Raising a lower bound a few operators at a time: 6 electrons in 6 orbitals of the molecule CBO[SiH3] with its C–B bond stretched to 3.65 Å

The molecule CH₇BOSi (SMILES CBO[SiH3]), with its C–B bond stretched from 1.59 to 3.65 Å. Bond lengths in Å: B–O 1.32. We keep 6 electrons in 6 atom-centred combinations of RHF/6-31G orbitals, and freeze the other 34. They are 1 = sp(B→O), 2 = sp(O→B), 3 = sp(O), 4 = sp(C→B), 5 = sp(B→C), 6 = p(B).

Let a_p and b_p remove an up and a down electron from orbital p, and E_pq = a_p†a_q + b_p†b_q. Then H = Σ h_pq E_pq + ½ Σ (pq|rs) (E_pq E_rs − δ_qr E_ps) is defined by these rounded integrals, with h_pq = h_qp and (pq|rs) = (qp|rs) = (rs|pq). Any others are set to zero. That can drop small repulsion integrals, apart from their mean field, which we add to h. With that and the rounding, this H is only a model of the active space. Energies are in millihartree.
h11 = −2123, h22 = −3584, h33 = −2993, h44 = −1193, h55 = −1846, h66 = −1929, h12 = −609, h13 = −53, h14 = −6, h15 = −103, h23 = −125, h24 = −2, h25 = 77, h34 = 13, h35 = 112, h45 = 10
(11|11) = 577, (11|22) = 532, (11|33) = 413, (11|44) = 165, (11|55) = 447, (11|66) = 466, (22|22) = 1115, (22|33) = 770, (22|44) = 146, (22|55) = 351, (22|66) = 432, (33|33) = 810, (33|44) = 133, (33|55) = 289, (33|66) = 362, (44|44) = 560, (44|55) = 211, (44|66) = 166, (55|55) = 512, (55|66) = 419, (66|66) = 470
(12|12) = 17, (13|13) = 12, (14|14) = 2, (15|15) = 45, (16|16) = 42, (23|23) = 86, (25|25) = 4, (26|26) = 12, (35|35) = 3, (36|36) = 7, (45|45) = 6, (56|56) = 34
(11|12) = 32, (11|13) = −19, (11|15) = 15, (11|23) = 3, (11|25) = −6, (11|35) = −12, (11|45) = −22, (22|12) = 3, (22|13) = −6, (22|14) = 2, (22|15) = 16, (22|23) = 10, (22|25) = −37, (22|34) = −13, (22|35) = −2, (22|45) = −18, (33|12) = −3, (33|13) = 22, (33|14) = 4, (33|15) = 5, (33|23) = 51, (33|24) = −3, (33|25) = −23, (33|34) = −12, (33|35) = 3, (33|45) = −13, (44|13) = −7, (44|14) = −4, (44|15) = 4, (44|23) = −3, (44|24) = 2, (44|25) = 2, (44|34) = −9, (44|35) = 5, (44|45) = −5, (55|12) = 8, (55|13) = −22, (55|14) = −7, (55|15) = 26, (55|23) = −4, (55|25) = 5, (55|34) = 2, (55|45) = −13, (66|12) = 7, (66|13) = −11, (66|15) = 6, (66|23) = 5, (66|25) = −2, (66|35) = −2, (66|45) = −14
(12|13) = −4, (12|15) = 5, (12|23) = −4, (12|35) = −5, (12|45) = −2, (13|14) = 3, (13|15) = −13, (13|23) = 11, (13|25) = −2, (14|15) = −6, (14|23) = 3, (15|23) = −16, (15|25) = −2, (15|35) = −4, (15|45) = −3, (16|26) = −5, (16|36) = −3, (16|46) = 2, (16|56) = 16, (23|24) = −3, (23|35) = −2, (26|36) = 4

E₀ is the lowest energy of this finite-basis H for 6 electrons with total spin 0. ⟨H⟩ is linear in the moments γ_pq = ⟨E_pq⟩ and Γ(pq|rs) = ⟨E_pq E_rs⟩ − δ_qr γ_ps, the spin-free one- and two-electron reduced density matrices (RDMs). As H is real, we can take the state to be real, with γ_pq = γ_qp and Γ(pq|rs) = Γ(rs|pq) = Γ(qp|sr). Minimizing ⟨H⟩ over all values of the moments that meet a chosen set of necessary conditions is a semidefinite program, and gives a lower bound (the variational 2-RDM method, or bootstrap).

Our operators are the excitations E_pq, the triplet excitations M_pq = √6 b_p†a_q, the singlet pairs S_pq = b_q a_p + b_p a_q, the triplet pairs T_pq = √6 a_q a_p, the hole pairs S† and T†, and c_p = √2 a_p and c†. The square roots only clear fractions. Averaging a state over all directions of its spin leaves γ and Γ unchanged, so we always do so, for trial states too. Then γ and Γ determine the averages of our operators' products. Normal ordering gives
⟨E_pq†E_rs⟩ = δ_pr γ_qs + Γ(qp|rs)
⟨M_pq†M_rs⟩ = 3δ_pr γ_qs − Γ(qp|rs) − 2Γ(qs|rp)
⟨S_pq†S_rs⟩ = Γ(pr|qs) + Γ(ps|qr)
⟨T_pq†T_rs⟩ = Γ(pr|qs) − Γ(ps|qr)
For holes, add 2δ_pq w_rs + 2δ_rs w_pq − δ_ps w_rq − δ_rq w_ps to each Γ(pq|rs), where w = δ − γ.

The N-representability conditions that we impose are:
- Sum rules, two for the number of electrons and one for the total spin: Σ γ_pp = 6, Σ_r Γ(pq|rr) = 5γ_pq and Σ_r Γ(pr|rq) = −γ_pq.
- Box bounds: 0 ≤ γ_pp ≤ 2, 0 ≤ Γ(pp|qq) ≤ 4, and any other γ is within ±1 and Γ within ±2.
- ⟨A†A⟩ ≥ 0 for each single operator A above.
- The square O†O has ⟨O†O⟩ ≥ 0 for every real combination O of the operators in a chosen basis, so that their moment matrix ⟨A†B⟩ is positive semidefinite. It has a block for each type of operator, and the constant 1 counts as type E. Complete blocks give the P (S, T), Q (S†, T†) and G (E, M) conditions.

This H is small enough to diagonalize, so we do that first. To make a trial state, we take the main kets of the exact lowest state, and optimize and round their amplitudes. This trial state, which we don't normalize, gives an upper bound. In its kets, pq creates the singlet pair a_p†b_q† + a_q†b_p†, and pp creates a_p†b_p†.
ψ = 200|22 33 45⟩ + 138|12 33 45⟩ + 100|22 33 44⟩ + 73|11 33 45⟩ + 72|12 33 44⟩ + 64|22 34 55⟩ + 59|22 33 55⟩ − 42|22 35 44⟩ + 40|11 33 44⟩ + 39|12 33 55⟩ + 36|12 34 55⟩ − 24|12 35 44⟩ + 20|11 33 55⟩ + 15|11 34 55⟩ + 14|14 22 33⟩ − 13|24 33 55⟩ − 11|11 24 33⟩ − 10|11 35 44⟩ − 9|14 22 35⟩ + 8|22 44 55⟩ − 7|11 23 45⟩ + 7|25 33 44⟩ − 5|14 33 55⟩ + 4|14 22 55⟩ − 4|22 34 66⟩ − 3|11 22 45⟩ − 3|11 25 34⟩ + 3|12 44 55⟩ + 3|13 22 55⟩ + 3|14 23 55⟩ + 3|15 22 33⟩ − 3|15 22 34⟩ + 3|15 33 44⟩ + 3|24 33 66⟩ − 2|11 23 55⟩ − 2|11 24 55⟩ − 2|11 25 33⟩ − 2|12 34 66⟩ − 2|15 23 44⟩
Its energy is U ≈ −10252.926, and its correlation energy, counted from the determinant of its most occupied natural orbitals, is 77. The orbitals hold 0.58, 1.43, 1.91, 1.10, 0.99 and 0.00 electrons, each rounded separately. By the gap we mean U minus the lower bound, and by a gain or loss a rise or fall of the lower bound. We also solve with complete blocks beforehand, and use that bound and E₀ to judge our progress and decide when to stop.

We start from 36 operators, and add 41 by a quick search that, after each solve, takes the candidate with the highest estimated gain per operator. That gives this basis:
Complete blocks: S, T
Block E: E11, E21, E22, E33, E44, E53, E55
Block M: M14, M24, M34, M35, M43, M44, M45, M51, M54
Block S†: all but S14†, S16†, S24†, S26†, S36†, S44†, S45†, S46† and S56†
Block T†: T12†, T13†, T15†, T23†, T25†, T34†, T35†, T45†
Block c†: all but c6†
The bound is then −10278.48.

At each step we look for single operators or small groups that would rule out the current minimizer, and shortlist them, mainly by cheap estimates that use ψ. We try each candidate by solving again, and keep the one that raises the bound most per operator. Those that we show or work through are picked afterwards: the winner, and a sample that favours large gains and violations. Choices are made before rounding, and ties or very near ties are broken arbitrarily. Gains, losses and computed bounds follow from the rounded gaps, so a very small gain or loss shows as zero. Moments, matrix entries, weights and other diagnostics are each rounded from unrounded values, so they can disagree in the last digits, or show as zero when small. Numbers are computed in floating point unless they are called proved. Proved bounds are rounded outwards, and the windows between them come from the printed numbers, as do percentages. By the minimizer we mean the optimal moments, taken near their analytic centre if they aren't unique.

The dual solution is a certificate: it writes ⟨H⟩ as the bound plus nonnegative terms, such as weighted squares. A term's slack is its value in ψ, so the slacks add up to the gap and show where the bound, or ψ, falls short. In a tight certificate, an operator's square can therefore have a large weight only if the operator nearly annihilates ψ. A certificate's split into squares isn't unique, so squares that we quote in different places can come from different splits.

Step 1. The gap is 25.55. We try 29 candidates, and show 11.
(a) The minimizer has Γ(24|24) = −0.08 (0.00 in ψ; coefficient 0 in ⟨H⟩) and Γ(24|25) = −0.16 (0.00 in ψ; coefficient 0 in ⟨H⟩). For A = S44†, B = S22† and C = S45†,
⟨A†A⟩ = 4 − 4γ44 + 2Γ(44|44) = 0.03
⟨A†B⟩ = 2Γ(24|24) = −0.17, ⟨B†B⟩ = 4 − 4γ22 + 2Γ(22|22) = 0.19
⟨A†C⟩ = −2γ45 + 2Γ(44|45) = −0.47, ⟨B†C⟩ = 2Γ(24|25) = −0.33, ⟨C†C⟩ = 2 − γ44 − γ55 + Γ(44|55) + Γ(45|54) = 1.41
So O = A + 0.6B + 0.4C has ⟨O†O⟩ = −0.41, against 0.11 in ψ.
Adding S44† and S45† gains 8.67, and separately they gain 1.36 and 0.92.
(b) The minimizer has Γ(24|25) = −0.16 (0.00 in ψ; coefficient 0 in ⟨H⟩). For A = M24, B = M51, C = M14 and D = M52,
⟨A†A⟩ = 3γ44 − 2Γ(22|44) − Γ(24|42) = 0.93
⟨A†B⟩ = −2Γ(14|25) − Γ(15|24) = 0.05, ⟨B†B⟩ = 3γ11 − 2Γ(11|55) − Γ(15|51) = 1.01
⟨A†C⟩ = −2Γ(12|44) − Γ(14|42) = −1.46, ⟨B†C⟩ = −3Γ(14|15) = −0.10, ⟨C†C⟩ = 3γ44 − 2Γ(11|44) − Γ(14|41) = 2.30
⟨A†D⟩ = −3Γ(24|25) = 0.49, ⟨B†D⟩ = 3γ12 − 2Γ(12|55) − Γ(15|52) = 1.40, ⟨C†D⟩ = −Γ(14|25) − 2Γ(15|24) = 0.05, ⟨D†D⟩ = 3γ22 − 2Γ(22|55) − Γ(25|52) = 2.16
So O = A + 0.7B + 0.6C − 0.6D has ⟨O†O⟩ = −0.54, against 0.080 in ψ.
Adding M52 gains 0.70.
Gains from other candidates: E43 → 1.90; E66 → 2.00; M15, M23 and M25 → 6.11; M21 → 0.77; M23 → 2.86; S14† → 1.02; S24† → 2.46; S44† → 1.36; T24† → 2.42.
We keep S44† and S45†. To see why S44† and S45† go together, note that S44†|22 33 55⟩ = −S45†|22 33 45⟩. These kets have amplitudes 59 and 200 in ψ, so they cancel in S44† + 0.29 S45†. Its square averages to 0.0002 in ψ, against 0.13 for S44† alone. The new certificate has S45† in the square of S44† + 0.39 S45† + 0.2 S55† − 0.07 S25† + …, with weight 74.

In tables, O combines the new operators, and perhaps some already in the basis, so that its square has a negative average at the minimizer.

Step 2. The gap is 16.88. We try 29 candidates, and show 10.
Terms with most slack, taking at most one from each block: the square of E21 − 0.55 E22 + 0.33 E11 − 0.3 E33 + … with weight 267 has 3.6; the square of S22† + 0.59 S12† + 0.47 S33† − 0.34 S35† + … with weight 60 has 1.8.
The off-diagonal moments that lower the minimizer's energy most, relative to ψ, are γ35 = −0.33 (−0.30 in ψ; coefficient 224 in ⟨H⟩), Γ(22|34) = 0.50 (0.32 in ψ; coefficient −26 in ⟨H⟩) and γ15 = 0.088 (0.070 in ψ; coefficient −206 in ⟨H⟩).
The minimizer has Γ(23|45) = −0.43 (0.00 in ψ; coefficient 0 in ⟨H⟩) and Γ(13|45) = −0.33 (0.01 in ψ; coefficient 0 in ⟨H⟩). For A = M34, B = M25 and C = M15,
⟨A†A⟩ = 3γ44 − 2Γ(33|44) − Γ(34|43) = 0.16
⟨A†B⟩ = −2Γ(23|45) − Γ(25|43) = 0.78, ⟨B†B⟩ = 3γ55 − 2Γ(22|55) − Γ(25|52) = 0.77
⟨A†C⟩ = −2Γ(13|45) − Γ(15|43) = 0.56, ⟨B†C⟩ = −2Γ(12|55) − Γ(15|52) = −1.30, ⟨C†C⟩ = 3γ55 − 2Γ(11|55) − Γ(15|51) = 2.14
So O = A − 0.9B − 0.6C has ⟨O†O⟩ = −1.9, against 0.16 in ψ.
Adding M15 and M25 gains 1.58, and separately they gain 0.46 and 0.63.
Other candidates:
add | O | ⟨O†O⟩ | in ψ | gain
E12 | E21 + 0.8 E11 − 0.75 E22 − 0.4 E12 − 0.2 E53 | −0.013 | 0.020 | 2.10
E32, E45, E52 | E32 + 0.5 E45 − 0.3 E44 − 0.3 E52 | −0.26 | 0.22 | 1.16
E34 | E22 − E34 − 0.7 E21 − 0.5 E44 | −0.056 | 0.14 | 0.55
E35 | E22 − E55 + 0.8 E11 + 0.8 E35 − 0.6 E44 − 0.2 E53 | −0.021 | 0.026 | 0.32
M15 | M34 − 0.4 M54 − 0.3 M15 | −0.17 | 0.21 | 0.46
M25 | M34 − 0.7 M25 | −0.56 | 0.50 | 0.63
M66 | M35 + 0.9 M66 − 0.6 M34 + 0.2 M44 | −0.072 | 0.024 | 0.65
S24† | S35† + 0.9 S24† − 0.5 S55† | −0.60 | 0.22 | 1.60
T24† | T35† + 0.5 T24† | −0.30 | 0.19 | 1.09
We keep E12, which moves an electron from sp(O→B) to sp(B→O). The operator E12 − 1.6 E11 takes an electron from the antibonding combination of sp(O→B) and sp(B→O), φ2 − 1.6φ1 (where φ_p is orbital p), which holds only 0.013 electrons. So its square averages to only 0.054 in ψ, against 1.9 for E12 alone. The new certificate has E12 in the square of E21 − 0.73 E22 + 0.55 E11 − 0.25 E12 + …, with weight 227.

Step 3. The gap is 14.78. We try 29 candidates, and show 9.
Slack in each block or other part of the certificate, leaving out any that rounds to zero: E 1.9, M 0.4, S 5.4, S† 2.3, T 4.0, T† 0.8.
The minimizer has Γ(22|33) = 2.62 (2.71 in ψ) and Γ(22|22) = 0.947 (0.978 in ψ). For A = E21, B = E22, C = E33 and D = 1,
⟨A†A⟩ = γ11 + Γ(12|21) = 1.0490
⟨A†B⟩ = γ12 + Γ(12|22) = 1.5499, ⟨B†B⟩ = γ22 + Γ(22|22) = 2.367
⟨A†C⟩ = Γ(12|33) = 1.6870, ⟨B†C⟩ = Γ(22|33) = 2.616, ⟨C†C⟩ = γ33 + Γ(33|33) = 3.605
⟨A†D⟩ = γ12 = 0.8867, ⟨B†D⟩ = γ22 = 1.4203, ⟨C†D⟩ = γ33 = 1.8679, ⟨D†D⟩ = 1
So O = A − 0.85B − 0.46C + 1.2D has ⟨O†O⟩ = −0.011, against 0.013 in ψ.
Adding the constant gains 2.07.
Other candidates:
add | O | ⟨O†O⟩ | in ψ | gain
E32, E45, E52 | E32 + 0.4 E45 − 0.3 E44 − 0.3 E52 | −0.23 | 0.14 | 0.80
E34 | E34 − 0.9 E22 + 0.9 E44 + 0.5 E55 − 0.4 E12 | −0.12 | 0.10 | 0.75
E35 | E22 − E55 + 0.9 E35 + 0.8 E11 − 0.6 E44 − 0.1 E53 | −0.028 | 0.028 | 0.58
E66 | E21 + 0.5 E11 + 0.5 E66 − 0.4 E22 − 0.36 E33 | −0.026 | 0.020 | 2.07
M15, M25 | M34 − 0.9 M25 − 0.6 M15 | −1.9 | 0.16 | 1.50
M25 | M34 − 0.7 M25 | −0.52 | 0.50 | 0.65
S24† | S35† + 0.9 S24† − 0.6 S55† | −0.65 | 0.23 | 1.60
T24† | T35† + 0.7 T24† − 0.6 T13† | −0.56 | 0.20 | 1.19
We keep the constant.

Step 4. The gap is 12.71. We try 29 candidates, and show 8.
The minimizer has Γ(13|45) = −0.39 (0.01 in ψ; coefficient 0 in ⟨H⟩) and Γ(15|43) = 0.13 (0.00 in ψ; coefficient 0 in ⟨H⟩). For A = T35†, B = T13† and C = T14†,
⟨A†A⟩ = 6 − 3γ33 − 3γ55 + Γ(33|55) − Γ(35|53) = 0.02
⟨A†B⟩ = 3γ15 + Γ(13|35) − Γ(15|33) = 0.04, ⟨B†B⟩ = 6 − 3γ11 − 3γ33 + Γ(11|33) − Γ(13|31) = 0.26
⟨A†C⟩ = Γ(13|45) − Γ(15|43) = −0.52, ⟨B†C⟩ = −3γ34 + Γ(11|34) − Γ(13|41) = −0.63, ⟨C†C⟩ = 6 − 3γ11 − 3γ44 + Γ(11|44) − Γ(14|41) = 1.91
So O = A + 0.5B + 0.4C has ⟨O†O⟩ = −0.24, against 0.17 in ψ.
Adding T14† gains 1.23.
Other candidates:
add | O | ⟨O†O⟩ | in ψ | gain
E43 | E21 + 0.8 E11 − 0.7 E22 − 0.4 E12 + 0.4 E43 | −0.11 | 0.12 | 0.89
M15, M25 | M34 − 0.9 M25 − 0.6 M15 | −2.3 | 0.16 | 1.23
M25 | M34 − 0.7 M25 | −0.74 | 0.50 | 0.75
M66 | M66 + 0.7 M35 − 0.7 M45 + 0.4 M44 − 0.2 M43 | −0.069 | 0.021 | 0.57
S14† | S35† + 0.5 S14† − 0.5 S55† | −0.17 | 0.17 | 0.91
S24† | S35† + 0.8 S24† | −0.37 | 0.24 | 1.14
T24† | T35† + 0.6 T24† | −0.44 | 0.27 | 1.22
We keep T14†, which puts a triplet pair into sp(B→O) and sp(C→B). Note that T13†|22 35 44⟩ = T14†|22 33 45⟩. These kets have amplitudes −42 and 200 in ψ, so they cancel in T13† + 0.21 T14†. Its square averages to 0.10 in ψ, against 0.21 for T13† alone. The new certificate has T14† in the square of T34† + 0.9 T12† + 0.79 T13† + 0.11 T14† + …, with weight 22.

Step 5. The gap is 11.48. We try 29 candidates, and show 8.
Off the diagonal, the energy is lowered most by γ35 = −0.331 (−0.297 in ψ; coefficient 224 in ⟨H⟩), Γ(13|55) = 0.14 (0.06 in ψ; coefficient −44 in ⟨H⟩), γ15 = 0.084 (0.070 in ψ; coefficient −206 in ⟨H⟩) and γ23 = −0.003 (−0.013 in ψ; coefficient −250 in ⟨H⟩).
The minimizer has Γ(13|45) = −0.18 (0.01 in ψ; coefficient 0 in ⟨H⟩) and Γ(35|44) = −0.41 (−0.37 in ψ; coefficient 10 in ⟨H⟩). For A = M34, B = M54 and C = M15,
⟨A†A⟩ = 3γ44 − 2Γ(33|44) − Γ(34|43) = 0.12
⟨A†B⟩ = −Γ(34|45) − 2Γ(35|44) = 0.28, ⟨B†B⟩ = 3γ44 − 2Γ(44|55) − Γ(45|54) = 0.77
⟨A†C⟩ = −2Γ(13|45) − Γ(15|43) = 0.44, ⟨B†C⟩ = −3Γ(15|45) = −0.29, ⟨C†C⟩ = 3γ55 − 2Γ(11|55) − Γ(15|51) = 2.15
So O = A − 0.4B − 0.2C has ⟨O†O⟩ = −0.12, against 0.10 in ψ.
Adding M15 gains 0.61.
Other candidates:
add | O | ⟨O†O⟩ | in ψ | gain
E31 | E31 − 0.6 E55 + 0.23 E33 − 0.2 E53 | −0.019 | 0.065 | 0.50
E31, E32 | E31 − 0.6 E32 + 0.3 E44 − 0.3 E55 | −0.057 | 0.055 | 1.30
M21 | M24 + 0.9 M34 + 0.6 M14 − 0.3 M21 − 0.3 M54 | −0.021 | 0.058 | 0.25
M25 | M34 − 0.6 M25 − 0.4 M54 | −0.60 | 0.30 | 0.58
M32 | M32 − 0.8 M45 − 0.5 M51 | −0.90 | 0.22 | 0.55
S24† | S35† + 0.9 S24† − 0.5 S55† | −0.71 | 0.22 | 1.01
T24† | T13† − 0.8 T24† − 0.5 T14† − 0.3 T15† | −0.16 | 0.005 | 0.36
We keep S24†, which puts a singlet pair into sp(O→B) and sp(C→B). The new certificate has S24† in the square of S23† − 0.56 S44† + 0.19 S13† − 0.08 S24† + …, with weight 77, and its cross terms with S24† supply −12 of the coefficient −26 of Γ(22|34) in ⟨H⟩.

Step 6. The gap is 10.47. We try 30 candidates, and show 8.
Slack by part: E 1.0, M 0.7, S 3.9, S† 2.0, T 2.0, T† 0.9.
Terms with most slack: the square of S15 + 0.8 S11 + 0.76 S66 − 0.63 S12 + … with weight 29 has 1.3; the square of S12† + 0.83 S22† + 0.6 S33† + 0.5 S15† + … with weight 34 has 1.2.
(a) The minimizer has Γ(22|34) = 0.37 (0.32 in ψ; coefficient −26 in ⟨H⟩) and Γ(22|33) = 2.65 (2.71 in ψ). For A = S23†, B = S24† and C = S14†,
⟨A†A⟩ = 2 − γ22 − γ33 + Γ(22|33) + Γ(23|32) = 0.014
⟨A†B⟩ = −γ34 + Γ(22|34) + Γ(23|42) = −0.030, ⟨B†B⟩ = 2 − γ22 − γ44 + Γ(22|44) + Γ(24|42) = 0.250
⟨A†C⟩ = Γ(12|43) + Γ(13|42) = 0.094, ⟨B†C⟩ = −γ12 + Γ(12|44) + Γ(14|42) = −0.398, ⟨C†C⟩ = 2 − γ11 − γ44 + Γ(11|44) + Γ(14|41) = 0.65
So O = A − 0.8B − 0.6C has ⟨O†O⟩ = −0.039, against 0.015 in ψ.
Adding S14† gains 0.56.
(b) The minimizer has Γ(66|66) = 0.022 (0.001 in ψ) and Γ(35|53) = −0.83 (−0.87 in ψ; coefficient 3 in ⟨H⟩). For A = M66, B = M35 and C = M44,
⟨A†A⟩ = 3γ66 − 3Γ(66|66) = 0.003
⟨A†B⟩ = −Γ(35|66) − 2Γ(36|65) = −0.010, ⟨B†B⟩ = 3γ55 − 2Γ(33|55) − Γ(35|53) = 0.195
⟨A†C⟩ = −Γ(44|66) − 2Γ(46|64) = −0.059, ⟨B†C⟩ = −2Γ(34|45) − Γ(35|44) = −0.68, ⟨C†C⟩ = 3γ44 − 3Γ(44|44) = 2.51
So O = A + 0.8B + 0.25C has ⟨O†O⟩ = −0.033, against 0.021 in ψ.
Adding M66 gains 0.69.
Gains from other candidates: E31 → 0.45; E31 and E32 → 1.22; M11 → 0.05; M11 and M21 → 1.02; M32 → 0.10; T24† → 0.25.
We keep M66, which flips the spin in p(B).

Step 7. The gap is 9.78. We try 30 candidates, and show 10.
(a) The minimizer has Γ(13|45) = −0.05 (0.01 in ψ; coefficient 0 in ⟨H⟩) and Γ(15|43) = 0.06 (0.00 in ψ; coefficient 0 in ⟨H⟩). For A = T35†, B = T24† and C = T14†,
⟨A†A⟩ = 6 − 3γ33 − 3γ55 + Γ(33|55) − Γ(35|53) = 0.016
⟨A†B⟩ = Γ(23|45) − Γ(25|43) = 0.010, ⟨B†B⟩ = 6 − 3γ22 − 3γ44 + Γ(22|44) − Γ(24|42) = 0.79
⟨A†C⟩ = Γ(13|45) − Γ(15|43) = −0.113, ⟨B†C⟩ = −3γ12 + Γ(12|44) − Γ(14|42) = −1.20, ⟨C†C⟩ = 6 − 3γ11 − 3γ44 + Γ(11|44) − Γ(14|41) = 1.90
So O = A + 0.7B + 0.5C has ⟨O†O⟩ = −0.061, against 0.018 in ψ.
Adding T24† gains 0.39.
(b) The minimizer has Γ(13|55) = 0.14 (0.06 in ψ; coefficient −44 in ⟨H⟩) and Γ(13|44) = −0.03 (0.05 in ψ; coefficient −14 in ⟨H⟩). For A = E31, B = E32, C = E55 and D = E44,
⟨A†A⟩ = γ11 + Γ(13|31) = 0.039
⟨A†B⟩ = γ12 + Γ(13|32) = 0.047, ⟨B†B⟩ = γ22 + Γ(23|32) = 0.09
⟨A†C⟩ = Γ(13|55) = 0.145, ⟨B†C⟩ = Γ(23|55) = −0.05, ⟨C†C⟩ = γ55 + Γ(55|55) = 1.19
⟨A†D⟩ = Γ(13|44) = −0.03, ⟨B†D⟩ = Γ(23|44) = 0.05, ⟨C†D⟩ = Γ(44|55) = 0.95, ⟨D†D⟩ = γ44 + Γ(44|44) = 1.36
So O = A − 0.6B − 0.4C + 0.3D has ⟨O†O⟩ = −0.076, against 0.068 in ψ.
Adding E31 and E32 gains 1.21, and separately they gain 0.42 and 0.04.
Gains from other candidates: E31 → 0.42; M11 → 0.05; M11 and M21 → 0.91; M13 → 0.04; M52 → 0.11; M53 → 0.26; M55 → 0.20; S14† → 0.40.
We keep E31 and E32. The operator E32 − 1.6 E31 takes an electron from the antibonding combination of sp(O→B) and sp(B→O), φ2 − 1.6φ1, which holds only 0.013 electrons. So its square averages to only 0.011 in ψ, against 0.070 for E32 alone. The new certificate has E32 in the square of E31 + 0.69 E33 − 0.59 E32 − 1.7 + …, with weight 36.

Step 8. The gap is 8.57. We try 31 candidates, and show 6.
Off the diagonal, the energy is lowered most by γ35 = −0.322 (−0.297 in ψ; coefficient 224 in ⟨H⟩), Γ(22|34) = 0.37 (0.32 in ψ; coefficient −26 in ⟨H⟩) and γ15 = 0.076 (0.070 in ψ; coefficient −206 in ⟨H⟩).
add | O | ⟨O†O⟩ | in ψ | gain
E35 | E35 − 0.5 E55 + 0.44 E22 + 0.2 E12 | −0.0092 | 0.0072 | 0.60
E41, E42, E52 | E32 + 0.8 E41 − 0.4 E42 − 0.3 E52 | −0.11 | 0.013 | 0.51
M11, M21 | M21 − 0.9 M34 + 0.5 M11 + 0.3 M54 | −0.21 | 0.010 | 1.14
M23 | M35 + 0.9 M24 + 0.6 M14 + 0.24 M44 + 0.08 M23 | −0.0055 | 0.038 | 0.04
M53 | M35 − 0.3 M54 + 0.14 M44 + 0.1 M53 + 0.07 M43 | −0.013 | 0.015 | 0.33
T24† | T24† + 0.8 T35† − 0.7 T13† + 0.4 T14† | −0.31 | 0.066 | 0.44
We keep E35, which moves an electron from sp(B→C) to sp(O).

Step 9. The gap is 7.97. We try 31 candidates, and show 8.
add | O | ⟨O†O⟩ | in ψ | gain
E41 | E32 + 0.6 E41 | −0.028 | 0.046 | 0.39
E42 | E31 − 0.8 E32 − 0.14 E55 − 0.1 E42 + 0.07 E44 | −0.0037 | 0.0085 | 0.16
E43 | E21 + 0.8 E11 − 0.8 E22 − 0.5 E12 + 0.2 E55 + 0.16 E43 | −0.011 | 0.015 | 0.37
M11, M21 | M21 − 0.8 M34 + 0.5 M11 + 0.3 M54 | −0.18 | 0.009 | 1.41
M15 | M35 + 0.5 M24 − 0.4 M34 + 0.3 M14 + 0.2 M44 + 0.08 M15 | −0.0064 | 0.023 | 0.08
M52 | M51 + 0.9 M54 + 0.7 M66 − 0.6 M52 + 0.56 M44 | −0.042 | 0.042 | 0.08
S14† | S24† + 0.8 S12† + 0.6 S11† + 0.6 S14† | −0.049 | 0.022 | 0.40
T24† | T35† + 0.8 T24† + 0.5 T14† | −0.18 | 0.011 | 0.44
We keep M11 and M21. The operator M11 + 1.6 M21 puts an electron into the bonding combination of sp(B→O) and sp(O→B), φ1 + 1.6φ2, which already holds 1.99 electrons. So its square averages to only 0.043 in ψ, against 1.3 for M11 alone. The new certificate has M11 in the square of M21 + 0.52 M11 + 0.04 M51 + 0.013 M54 + 0.01 M45 + …, with weight 81, and its cross terms with M11 supply −3.9 of the coefficient −12 of Γ(14|51) in ⟨H⟩.

Step 10. The gap is 6.56. We try 28 candidates, and show 8.
Slack by part: E 1.4, M 0.5, S 2.0, S† 1.7, T 0.7, T† 0.3.
Terms with most slack: the square of S12† + 0.84 S33† + 0.62 S22† + 0.5 S11† + … with weight 47 has 0.9; the square of S66 + 0.51 S15 + 0.43 S11 − 0.35 S12 + … with weight 32 has 0.7.
(a) The minimizer has Γ(22|24) = −0.046 (−0.038 in ψ; coefficient 0 in ⟨H⟩) and Γ(12|21) = 0.446 (0.440 in ψ; coefficient 17 in ⟨H⟩). For A = M11, B = M22, C = M24 and D = M14,
⟨A†A⟩ = 3γ11 − 3Γ(11|11) = 1.355
⟨A†B⟩ = −Γ(11|22) − 2Γ(12|21) = −1.355, ⟨B†B⟩ = 3γ22 − 3Γ(22|22) = 1.359
⟨A†C⟩ = −Γ(11|24) − 2Γ(12|41) = −0.028, ⟨B†C⟩ = 3γ24 − 3Γ(22|24) = −0.033, ⟨C†C⟩ = 3γ44 − 2Γ(22|44) − Γ(24|42) = 0.954
⟨A†D⟩ = 3γ14 − 3Γ(11|14) = 0.039, ⟨B†D⟩ = −2Γ(12|24) − Γ(14|22) = 0.095, ⟨C†D⟩ = −2Γ(12|44) − Γ(14|42) = −1.473, ⟨D†D⟩ = 3γ44 − 2Γ(11|44) − Γ(14|41) = 2.328
So O = A + B − 0.7C − 0.5D has ⟨O†O⟩ = −0.026, against 0.027 in ψ.
Adding M22 gains 0.37.
(b) The minimizer has Γ(12|12) = 0.333 (0.343 in ψ; coefficient 17 in ⟨H⟩) and Γ(11|22) = 0.464 (0.456 in ψ). For A = M11, B = M21 and C = M12,
⟨A†A⟩ = 3γ11 − 3Γ(11|11) = 1.355
⟨A†B⟩ = −3Γ(11|12) = −0.6999, ⟨B†B⟩ = 3γ11 − 2Γ(11|22) − Γ(12|21) = 0.363
⟨A†C⟩ = 3γ12 − 3Γ(11|12) = 1.973, ⟨B†C⟩ = −3Γ(12|12) = −0.998, ⟨C†C⟩ = 3γ22 − 2Γ(11|22) − Γ(12|21) = 2.899
So O = A + 0.9B − 0.38C has ⟨O†O⟩ = −0.0090, against 0.0061 in ψ.
Adding M12 gains 0.34.
Gains from other candidates: E42 → 0.16; E43 → 0.27; M31 → 0.09; M53 → 0.21; S14† → 0.23; T24† → 0.21.
We keep M22, which flips the spin in sp(O→B). The sum M11 + M22 is √6 times the spin-lowering operator of sp(B→O) and sp(O→B) together, whose spins largely cancel: its square averages to 0.024 in ψ, against 1.3 for M22 alone. The new certificate has M22 in the square of M11 + 0.81 M22 + 0.35 M21 − 0.24 M66 + …, with weight 32.

Step 11. The gap is 6.19. We try 29 candidates, and show 9.
(a) The minimizer has Γ(13|43) = 0.05 (0.00 in ψ; coefficient 0 in ⟨H⟩) and Γ(33|33) = 1.782 (1.816 in ψ). For A = S33†, B = S24† and C = S14†,
⟨A†A⟩ = 4 − 4γ33 + 2Γ(33|33) = 0.00
⟨A†B⟩ = 2Γ(23|43) = −0.011, ⟨B†B⟩ = 2 − γ22 − γ44 + Γ(22|44) + Γ(24|42) = 0.25
⟨A†C⟩ = 2Γ(13|43) = 0.11, ⟨B†C⟩ = −γ12 + Γ(12|44) + Γ(14|42) = −0.40, ⟨C†C⟩ = 2 − γ11 − γ44 + Γ(11|44) + Γ(14|41) = 0.66
So O = A − 0.7B − 0.5C has ⟨O†O⟩ = −0.087, against 0.0045 in ψ.
Adding S14† gains 0.26.
(b) The minimizer has Γ(11|22) = 0.463 (0.456 in ψ) and Γ(12|21) = 0.443 (0.440 in ψ; coefficient 17 in ⟨H⟩). For A = M11, B = M22, C = M25 and D = M51,
⟨A†A⟩ = 3γ11 − 3Γ(11|11) = 1.3575
⟨A†B⟩ = −Γ(11|22) − 2Γ(12|21) = −1.3496, ⟨B†B⟩ = 3γ22 − 3Γ(22|22) = 1.3571
⟨A†C⟩ = −Γ(11|25) − 2Γ(12|51) = −0.095, ⟨B†C⟩ = 3γ25 − 3Γ(22|25) = −0.010, ⟨C†C⟩ = 3γ55 − 2Γ(22|55) − Γ(25|52) = 0.80
⟨A†D⟩ = −3Γ(11|15) = −0.072, ⟨B†D⟩ = −2Γ(12|25) − Γ(15|22) = −0.013, ⟨C†D⟩ = −3Γ(15|25) = −0.02, ⟨D†D⟩ = 3γ11 − 2Γ(11|55) − Γ(15|51) = 0.93
So O = A + B + 0.1C + 0.1D has ⟨O†O⟩ = −0.0057, against 0.0092 in ψ.
Adding M25 gains 0.23.
Gains from other candidates: E15 → 0.23; E34 → 0.19; E42 → 0.14; M31 → 0.24; M32 → 0.10; M55 → 0.16; T24† → 0.09.
We keep S14†, which puts a singlet pair into sp(B→O) and sp(C→B). The operator S14† + 1.6 S24† puts an electron into the bonding combination of sp(B→O) and sp(O→B), φ1 + 1.6φ2, which already holds 1.99 electrons. So its square averages to only 0.022 in ψ, against 0.65 for S14† alone. The new certificate has S14† in the square of S23† + 0.67 S25† + 0.52 S15† − 0.3 S24† − 0.19 S14† + …, with weight 35, and its cross terms with S14† supply 7.0 of the coefficient 20 of γ45 in ⟨H⟩.

Step 12. The gap is 5.93. We try 29 candidates, and show 9.
Off the diagonal, the energy is lowered most by γ35 = −0.315 (−0.297 in ψ; coefficient 224 in ⟨H⟩), γ15 = 0.079 (0.070 in ψ; coefficient −206 in ⟨H⟩), Γ(22|34) = 0.36 (0.32 in ψ; coefficient −26 in ⟨H⟩) and Γ(11|45) = 0.403 (0.383 in ψ; coefficient −44 in ⟨H⟩).
add | O | ⟨O†O⟩ | in ψ | gain
E15 | E31 − 0.6 E32 − 0.2 E35 − 0.14 E55 − 0.06 E15 − 0.06 E53 | −0.0017 | 0.0056 | 0.20
E23, E34, E45 | E44 + 0.6 E34 − 0.56 E22 − 0.3 E12 − 0.27 E45 − 0.04 E23 | −0.0042 | 0.014 | 0.33
E43 | E21 − 0.77 E22 + 0.7 E11 − 0.4 E12 + 0.14 E55 + 0.1 E43 | −0.0056 | 0.0046 | 0.28
E45 | E31 − 0.6 E32 + 0.35 E44 − 0.3 E55 − 0.2 E45 | −0.013 | 0.015 | 0.10
M13 | M11 + M22 + 0.38 M24 + 0.2 M14 + 0.1 M51 − 0.04 M13 | −0.0034 | 0.012 | 0.10
M31 | M31 − 0.8 M54 − 0.4 M44 − 0.3 M51 | −0.064 | 0.018 | 0.20
M33 | M35 + 0.3 M33 + 0.3 M44 + 0.07 M43 + 0.04 M14 | −0.0041 | 0.014 | 0.08
M52 | M54 + 0.9 M51 + 0.6 M44 − 0.6 M52 − 0.1 M24 | −0.012 | 0.026 | 0.05
T24† | T23† + 0.7 T13† − 0.5 T24† − 0.22 T14† | −0.0079 | 0.012 | 0.07
We keep E43, which moves an electron from sp(O) to sp(C→B).

Step 13. The gap is 5.65. We try 29 candidates, and show 9.
(a) The minimizer has Γ(66|66) = 0.010 (0.001 in ψ) and Γ(22|66) = 0.007 (0.001 in ψ). For A = M66, B = M22, C = M12 and D = M51,
⟨A†A⟩ = 3γ66 − 3Γ(66|66) = 0.0048
⟨A†B⟩ = −Γ(22|66) − 2Γ(26|62) = −0.0084, ⟨B†B⟩ = 3γ22 − 3Γ(22|22) = 1.3576
⟨A†C⟩ = −Γ(12|66) − 2Γ(16|62) = −0.0044, ⟨B†C⟩ = −3Γ(12|22) = −1.9730, ⟨C†C⟩ = 3γ22 − 2Γ(11|22) − Γ(12|21) = 2.905
⟨A†D⟩ = −Γ(15|66) − 2Γ(16|65) = 0.007, ⟨B†D⟩ = −2Γ(12|25) − Γ(15|22) = −0.013, ⟨C†D⟩ = −3Γ(12|15) = −0.122, ⟨D†D⟩ = 3γ11 − 2Γ(11|55) − Γ(15|51) = 0.93
So O = A + 0.8B + 0.55C + 0.1D has ⟨O†O⟩ = −0.0069, against 0.0064 in ψ.
Adding M12 gains 0.25.
(b) The minimizer has Γ(25|43) = 0.032 (0.005 in ψ; coefficient 0 in ⟨H⟩) and Γ(23|45) = −0.026 (0.000 in ψ; coefficient 0 in ⟨H⟩). For A = T35†, B = T24† and C = T14†,
⟨A†A⟩ = 6 − 3γ33 − 3γ55 + Γ(33|55) − Γ(35|53) = 0.005
⟨A†B⟩ = Γ(23|45) − Γ(25|43) = −0.058, ⟨B†B⟩ = 6 − 3γ22 − 3γ44 + Γ(22|44) − Γ(24|42) = 0.79
⟨A†C⟩ = Γ(13|45) − Γ(15|43) = −0.03, ⟨B†C⟩ = −3γ12 + Γ(12|44) − Γ(14|42) = −1.19, ⟨C†C⟩ = 6 − 3γ11 − 3γ44 + Γ(11|44) − Γ(14|41) = 1.90
So O = A + 0.7B + 0.4C has ⟨O†O⟩ = −0.076, against 0.011 in ψ.
Adding T24† gains 0.03.
Gains from other candidates: E13 → 0.09; E15 → 0.19; E25 → 0.14; E54 → 0.06; M15 → 0.11; M31 → 0.21; M53 → 0.06.
We keep M12, which moves an electron from sp(O→B) to sp(B→O) and flips its spin. The operator M12 + 1.6 M22 puts an electron into the bonding combination of sp(B→O) and sp(O→B), φ1 + 1.6φ2, which already holds 1.99 electrons. So its square averages to only 0.062 in ψ, against 2.9 for M12 alone. The new certificate has M12 in the square of M21 + 0.54 M11 − 0.49 M22 − 0.35 M12 + …, with weight 54, and its cross terms with M12 supply 62 of the coefficient 64 of Γ(11|12) in ⟨H⟩.

Step 14. The gap is 5.40. We try 29 candidates, and show 6.
add | O | ⟨O†O⟩ | in ψ | gain
E15 | E31 − 0.6 E32 − 0.2 E35 − 0.13 E55 − 0.06 E15 − 0.05 E53 | −0.0016 | 0.0051 | 0.24
E15, E25, E34 | E25 + 0.7 E15 − 0.4 E34 + 0.15 E55 − 0.1 E44 | −0.017 | 0.021 | 0.35
E45 | E31 − 0.7 E32 + 0.56 E44 − 0.3 E22 − 0.18 E12 − 0.15 E45 | −0.0063 | 0.012 | 0.07
E51 | E32 − 0.4 E31 − 0.4 E51 + 0.32 E21 − 0.28 E22 + 0.17 E55 | −0.0011 | 0.0033 | 0.19
M31 | M31 − 0.8 M54 − 0.4 M44 − 0.3 M51 | −0.073 | 0.018 | 0.17
T24† | T35† + 0.7 T24† + 0.4 T14† | −0.075 | 0.011 | 0.05
We keep E15, which moves an electron from sp(B→C) to sp(B→O).

Steps 15 to 24, showing only what we keep:
step | gap | add | O | ⟨O†O⟩ | in ψ | gain
15 | 5.16 | E51 | E32 − 0.53 E51 + 0.36 E21 − 0.34 E22 + 0.17 E55 − 0.13 E35 | −0.00058 | 0.0030 | 0.22
16 | 4.94 | M53 | M35 + 0.45 M11 − 0.3 M12 + 0.3 M44 + 0.1 M53 | −0.0052 | 0.010 | 0.17
17 | 4.77 | M31 | M31 − 0.8 M54 − 0.4 M44 − 0.3 M51 | −0.076 | 0.018 | 0.19
18 | 4.58 | E13 | E31 − 0.6 E32 + 0.17 E44 − 0.13 E11 − 0.12 E22 + 0.04 E13 | −0.00073 | 0.0031 | 0.20
19 | 4.38 | M25 | M11 + M22 − 0.9 M31 − 0.7 M66 + 0.3 M51 + 0.2 M25 | −0.010 | 0.018 | 0.16
20 | 4.22 | M13 | M11 + M22 + 0.4 M31 + 0.1 M25 − 0.05 M13 | −0.0056 | 0.0033 | 0.29
21 | 3.93 | E34, E45 | E31 − 0.6 E32 − 0.35 E55 + 0.33 E44 + 0.2 E34 − 0.17 E45 | −0.0041 | 0.0087 | 0.28
22 | 3.65 | E25 | E25 + 0.7 E15 + 0.34 E35 + 0.05 E44 | −0.0028 | 0.0087 | 0.18
23 | 3.47 | E54 | (no short one found with round coefficients and a sizeable violation) | – | – | 0.16
24 | 3.31 | T24† | T13† − 0.5 T24† + 0.5 T25† − 0.3 T14† | −0.0074 | 0.0037 | 0.18

With 28 operators added, the bound is −10256.06 and the gap is 3.13. We stop here, because little is left to gain in this way.

Gains from completing one block: E → 0.26; M → 0.30; S† → 0.00; T† → 0.00.
Completing every block, which gives all of P, Q and G, would leave a gap of 2.565. Adding the T1 and T2 conditions as well, ⟨O†O + OO†⟩ ≥ 0 for every cubic O, would leave 0.578.

To see which of the first 18 choices still matter, we take each out of the final basis in turn:
operators | gain when added | loss if removed now
S44†, S45† | 8.67 | 0.62
E12 | 2.10 | 2.45
1 | 2.07 | 0.74
T14† | 1.23 | 0.21
S24† | 1.01 | 0.10
M66 | 0.69 | 0.27
E31, E32 | 1.21 | 0.85
E35 | 0.60 | 0.62
M11, M21 | 1.41 | 1.60
M22 | 0.37 | 0.42
S14† | 0.26 | 0.05
E43 | 0.28 | 0.09
M12 | 0.25 | 0.28
E15 | 0.24 | 0.24
E51 | 0.22 | 0.10
M53 | 0.17 | 0.32
M31 | 0.19 | 0.29
E13 | 0.20 | 0.16

The sum-of-squares certificate for the conditions that we chose, rounded to rational numbers and verified in exact arithmetic, proves E₀ ≥ −10256.06. These are some of its main squares:
weight | operator | slack
518 | E22 − 0.69 E21 + 0.26 E12 − 1.26 + … | 0.21
113 | M22 + 0.53 M11 − 0.46 M21 + 0.17 M12 + … | 0.20
82 | E11 + 0.84 E21 + 0.71 E31 − 0.49 E44 + … | 0.21
79 | S12† + 0.92 S22† + 0.35 S11† + 0.21 S25† + … | 0.30
58 | S11 − 0.88 S12 + 0.25 S22 + 0.17 S66 + … | 0.14
25 | S44 − 0.69 S45 + 0.57 S55 + 0.33 S35 + … | 0.10

With the trial state, we have proved −10256.06 ≤ E₀ ≤ −10252.92, a window of 3.14, or 4.1% of ψ's correlation energy. Our earlier diagonalization gave E₀ ≈ −10253.48, so the lower bound is off by 2.58 and the upper by 0.56.